Barta's bound for the Heisenberg model on a 2×4 grid

For 8 spins 1/2, H = Σ Sᵢ·Sⱼ over 10 bonds: 1–2, 1–5, 2–3, 2–6, 3–4, 3–7, 4–8, 5–6, 6–7, 7–8. Bound the lowest energy E with total Sᶻ = 0, and the step from E to the lowest energy with Sᶻ = 1.

Bounds are rounded outwards (lower ones down, upper ones up) unless marked “about”. Errors and the step's range come from the printed bounds.

Rotating the sublattice {1,3,6,8} by π about z (Marshall) makes every exchange element −1/2, so E ≥ min Hψ/ψ for any ψ > 0 on the 70 configurations with 4 spins down. By Lieb–Mattis the ground state has spin (4 − 4)/2 = 0, so E is its energy. If a counts antiparallel bonds, ψ = 1 has Hψ/ψ = 2.5 − a. As a is at most 10 and averages 10×2×4×4/(8×7) = 40/7, −7.5 ≤ E ≤ −3.214.

Take ψ = tᵃ with t = 1.34. Exchanging an antiparallel bond's spins adds −½t^(the change in a) to the diagonal energy. The worst configuration at each a:
a | configurations | down spins of the worst | Hψ/ψ
10 | 2 | {2,4,5,7} | −2.5 − ½(2t⁻² + 4t⁻³ + 4t⁻⁴) ≥ −4.509
8 | 6 | {1,4,6,7} | −1.5 − ½(2 + 4t⁻¹ + 2t⁻²) ≥ −4.550
7 | 8 | {2,3,5,7} | −1 − ½(t³ + t + t⁻¹ + 3t⁻² + t⁻³) ≥ −4.290
6 | 20 | {2,3,4,5} | −0.5 − ½(t⁴ + t² + 1 + 2t⁻¹ + t⁻²) ≥ −4.535
5 | 24 | {1,3,4,5} | −½(t³ + 2t² + t + 1) ≥ −4.169
4 | 8 | {1,2,3,4} | 0.5 − ½(2t⁴ + 2t²) ≥ −4.520
2 | 2 | {1,2,5,6} | 1.5 − ½(2t⁴) ≥ −1.725
So E ≥ −4.550. Raising t worsens the row a = 6, and lowering it a = 8. Numerically, those values of a hold 18% and 26% of the true state's weight.

For comparison, H is the sum of the stars of 2 and 3 bonds around {1,3,6,8}, with the minima −(2 + 2)/4 and −(3 + 2)/4, so E ≥ −2×1 − 2×1.25 = −4.5.

The eigenvector certifies −4.29307 ≤ E ≤ −4.29306. Barta's and Rayleigh's bounds, each optimized, with parameters counted after symmetry and errors relative to that upper end:
  tᵃ (1 parameter): −4.546 (5.9%) and −4.166 (3.0%)
  a factor per bond (4 parameters): −4.460 (3.9%) and −4.213 (1.9%)
  + pairs at distance 2 (7 parameters): −4.383 (2.1%) and −4.2892 (0.090%)
  + all pairs (8 parameters): −4.366 (1.7%) and −4.2904 (0.062%)
Rayleigh's best t is about 1.454, and at its unrounded value Barta's bound is about −6.1.

With 3 spins down, such functions give [−3.615, −3.5177]. So by them alone the singlet–triplet gap lies between −3.615 + 4.2904 = 0.6754 and −3.5177 + 4.366 = 0.8483. That sector's eigenvector certifies [−3.52287, −3.52286], and the two eigenvectors narrow the difference to [0.77019, 0.77021].